Free energy of the lattice gas on the square lattice with two types of bond

The infinite square lattice has a site at each integer (x,y). Sites that differ by (1,0) share a bond of type 1, and those that differ by (0,1) share a bond of type 2. Each site holds n = 0 or 1 particles. The Boltzmann weight has a factor 3^(nᵢnⱼ) for each bond of type 1, (1/5)^(nᵢnⱼ) for each bond of type 2 and 6^nᵢ for each site. Bound κ = lim Z^(1/N), where Z sums these weights on a rectangle of N sites with free boundaries. The free energy per site is −kT ln κ.

Bounds are rounded outwards (lower ones down, upper ones up). Gaps and percentages come from the printed numbers.

Let λₙ and μₙ be the growth factors of Z per row on an open strip and on a cylinder, with rows of n sites along x. Building Z column by column instead uses a matrix S that is symmetric, because the weights are mirror symmetric. It is also positive semidefinite, by Schur's product theorem, since the matrix of weights along a bond of a row is. Rayleigh's principle for S, with half of a strip as trial vector, gives κ^(n−m) ≥ λₙ/λₘ for any m < n, and tr Sⁿ gives κⁿ ≤ μₙ (Calkin–Wilf).

Each growth factor is the top eigenvalue of a transfer matrix T. Rows equivalent under spatial symmetry form one class. Entry (i, j) sums the weights of all rows of class j that can follow one of class i.

Strip of 1, on 0, 1: 5T = [5 30; 5 6], so λ₁ = (11 + √601)/10 ≈ 3.5515.
Strip of 2, on 00, 01, 11: 25T = [25 300 2700; 25 180 540; 25 60 108] maps (40, 13, 5) to (18400, 6040, 2320), so 18400/40 ≤ 25λ₂ ≤ 6040/13. Numerically, λ₂ ≈ 18.528.
Cylinder of 2, joined both ways round, on 00, 01, 11: 25T = [25 300 8100; 25 180 1620; 25 60 324] maps (23, 6, 2) to (18575, 4895, 1583), so 1583/2 ≤ 25μ₂ ≤ 4895/6. Numerically, μ₂ ≈ 32.002.
Strip of 3, on 000, 001, 010, 011, 101, 111: 125T = [125 1500 750 27000 4500 243000; 125 900 750 16200 900 48600; 125 1500 150 5400 4500 48600; 125 900 150 3240 900 9720; 125 300 750 5400 180 9720; 125 300 150 1080 180 1944] maps (251, 80, 67, 24, 26, 9) to (3153625, 1003225, 845425, 302065, 327385, 113521), so 1003225/80 ≤ 125λ₃ ≤ 845425/67. Numerically, λ₃ ≈ 100.70.
Cylinder of 3, on 000, 001, 011, 111: 125T = [125 2250 40500 729000; 125 1650 18900 145800; 125 1050 5940 29160; 125 450 1620 5832] maps (42, 11, 3, 1) to (880500, 225900, 63780, 20892), so 225900/11 ≤ 125μ₃ ≤ 63780/3. Numerically, μ₃ ≈ 167.42.

Each eigenvalue lies between a Rayleigh quotient and the largest ratio (Tv)ᵢ/vᵢ of a positive vector (Collatz–Wielandt), and what follows uses those enclosures unrounded, or the exact values. The table skips some odd n, takes the best m, and gives the least gap so far in ln κ over the estimated entropy, Δ ≈ 0.536 per site.
n | m | κ ≥ | κ ≤ | gap/Δ | time
2 | 1 | 5.2168 | 5.6570 | 15% | <0.01 s
3 | 2 | 5.4348 | 5.5116 | 2.6% | <0.01 s
4 | 3 | 5.4639 | 5.4806 | 0.57% | <0.01 s
5 | 4 | 5.4682 | 5.4726 | 0.15% | <0.01 s
6 | 5 | 5.4689 | 5.4703 | 0.048% | <0.01 s
8 | 7 | 5.46911 | 5.46927 | 0.0055% | <0.01 s
10 | 9 | 5.469123 | 5.469143 | 0.00068% | 0.01 s
12 | 11 | 5.4691238 | 5.4691266 | 9.6×10⁻⁵% | 0.05 s
14 | 13 | 5.46912380 | 5.46912423 | 1.5×10⁻⁵% | 0.2 s
16 | 15 | 5.469123804 | 5.469123871 | 2.3×10⁻⁶% | 0.9 s

In ln κ, the row n = 4 lies 0.18% of Δ below the best lower bound and 0.39% above the best upper one, whereas the naive λ₄^(1/4) = 4.843 lies 23% below the lower. Strips and cylinders with rows along y give 5.4662 ≤ κ ≤ 5.4692 up to n = 10.

Altogether 1.699118421 ≤ ln κ ≤ 1.699118434. Averaging each interaction independently, like Pauling, gives κ ≈ 7 × 121/49 × 101/245 = 7.1259, whose logarithm lies 49% of Δ above the upper bound.